Lower bounds from spin-reflection positivity for an acyclic C₁₁H₁₃ radical in the Pariser–Parr–Pople model

The molecule is C₁₁H₁₃, with the SMILES [CH2]C=C(C=CC=C)C=CC=C. Its 11 carbons, numbered in that order, have one π orbital each, and the 10 bonds are 1–2–…–7, 8–9–10–11 and 3–8. The Hamiltonian is H = −t Σ hᵢⱼ + U Σ nᵢ↑nᵢ↓ + Σ Vᵢⱼ(nᵢ − 1)(nⱼ − 1), where hᵢⱼ = Σσ (c†ᵢσ cⱼσ + h.c.) hops along a bond. Here t = 2.4 eV and U = 11.26 eV. The geometry is idealized as flat, with bonds of 1.4 Å and 120° angles; 1–2–3–4, 8–3–4–5, 2–3–8–9, 3–4–5–6, 4–5–6–7, 3–8–9–10 and 8–9–10–11 are trans. The last sum has each pair of atoms once. At r Å apart, Vᵢⱼ is Ohno's form U/√(1 + (Ur/14.4)²) rounded to 0.01 eV, which at the shortest distances gives 7.59 eV at 1.40 Å, 5.25 eV at 2.425 Å and 4.68 eV at 2.80 Å.

E(M) is the lowest energy of this finite lattice model with 11 π electrons and Sᶻ = M, that is, with total spin at least M. We certify these energies and the spin gap.

Bounds are rounded outwards (lower ones down, upper ones up), unless marked ≈. Differences and percentages come from the printed numbers, and errors marked < are rounded up.

Atoms 1, 3, 5, 7, 9 and 11 form one sublattice, against five in the other, and we start from half the difference, M = 1/2. Exchange particles and holes for the down spins, with a sign on one sublattice. A state becomes a 462×462 matrix W, indexed by the occupations a of six up electrons and b of six down holes. H acts as L(W) = TW + WT + D∘W, where T is the spinless hopping, ∘ multiplies entries, and D(a, b) = ½Σᵢⱼ Vᵢⱼ(aᵢ − bᵢ)(aⱼ − bⱼ) with Vᵢᵢ = 11.26 eV. Moving one electron from atom 1 to 2 costs D = 11.26 − 7.59 = 3.67 eV. The matrix V has no eigenvalue below 1.86 eV, so the cross term −a·Vb is minus a Gram matrix.

Replacing a Hermitian W by |W| can't raise that term and changes no other, so some lowest state has W₀ ⪰ 0 (Lieb). If W ≻ 0 and L(W) ⪰ eW, then E(1/2) tr(W₀W) = tr(W₀L(W)) ≥ e tr(W₀W). This matrix form of Barta's bound needs only 462×462 factorizations for 213,444 amplitudes. The Hückel levels are ±4.9784, ±3.8833, ±3.3941, ±2.0040, ±1.4833 and 0 eV. W = 1 has L(W) = 2T, so the lowest six give e ≈ 2×(−15.7431) = −31.4862 eV. The best determinant found gives −20.59342 eV and a converged Lanczos vector −22.07761 eV. Errors below are measured from the latter, as shares of the correlation energy between the two, 1.48419 eV.

The matrix exp(−βT) is a projected spin-density-wave state, and multiplying its entries by exp(−gD), a Jastrow factor, keeps it positive (β and g are in 1/eV). With tr W² = 1 and δ = 10⁻⁷ added to the diagonal, the largest e and the Rayleigh quotient bracket E(1/2) (a dash is below −100):

β | g = 0 | g = 0.02 | g = 0.05 | g = 0.07 | g = 0.1
0.3 | [−27.9, −19.7] | [−24.2, −19.4] | [−24.0, −18.8] | [−24.3, −18.2] | [−24.8, −17.4]
0.5 | [–, −20.9] | [−65, −21.14] | [−25.5, −21.21] | [−23.02, −21.08] | [−23.5, −20.6]
0.7 | [–, −20.7] | [–, −21.23] | [−40, −21.64] | [−25.3, −21.73] | [−23.3, −21.60]
1.5 | [–, −20.0] | [–, −20.7] | [−72, −21.44] | [−52, −21.72] | [−38, −21.89]
3 | [–, −19.7] | [–, −20.5] | [−90, −21.26] | [−68, −21.58] | [−65, −21.80]
10 | [–, −19.7] | [–, −20.4] | [–, −21.25] | [–, −21.57] | [–, −21.78]

The best lower bound here, at β = 0.5 and g = 0.07, errs by 63%, and the best upper bound, at β = 1.5 and g = 0.1, by 13%. The latter state's own lower bound is worse than that of W = 1. Lanczos vectors grown from W = 1 needn't be positive, so δ is tuned for their lower bounds.

steps | least eigenvalue of W | δ | E(1/2) ≥ | error | E(1/2) ≤ | error
4 | −0.04 | 0.1 | −26.24 | 280% | −17.764 | 291%
8 | −0.01 | 0.1 | −23.58 | 101% | −21.634 | 30%
12 | −0.005 | 0.1 | −25.13 | 206% | −22.032 | 3.1%
16 | −8×10⁻⁴ | 0.01 | −23.88 | 121% | −22.0747 | 0.20%
24 | −7×10⁻⁵ | 3×10⁻⁴ | −22.20 | 8.2% | −22.07759 | 0.0013%
32 | −8×10⁻⁶ | 10⁻⁴ | −22.126 | 3.3% | −22.07761 | <0.0007%

After 99 Lanczos steps, W's eigenvalues begin 0.899, 0.219, 0.193, 0.167 and 0.139, and eight of the 462 are below 10⁻⁷. With δ = 10⁻⁹ it proves −22.07763 ≤ E(1/2) ≤ −22.07761 eV, in 3.5 s. Other sectors go the same way.

M | size of W | free electrons | E(M) ≥ | E(M) ≤ | E(M) − E(M − 1)
1/2 | 462 | −31.4862 | −22.0777 | −22.0776 | –
3/2 | 330 | −28.5196 | −19.7966 | −19.7964 | [2.2810, 2.2813]
5/2 | 165 | −24.5116 | −16.9760 | −16.9759 | [2.8204, 2.8207]
7/2 | 55 | −17.7234 | −12.0117 | −12.0116 | [4.9642, 4.9644]
9/2 | 11 | −9.9568 | −6.7571 | −6.7570 | [5.2545, 5.2547]
11/2 | 1 | 0.0000 | 0.0000 | 0.0000 | [6.7570, 6.7571]

So the ground state is a doublet, and the lowest state of higher spin is 2.2810 to 2.2813 eV above it, against 2.9666 eV for free electrons.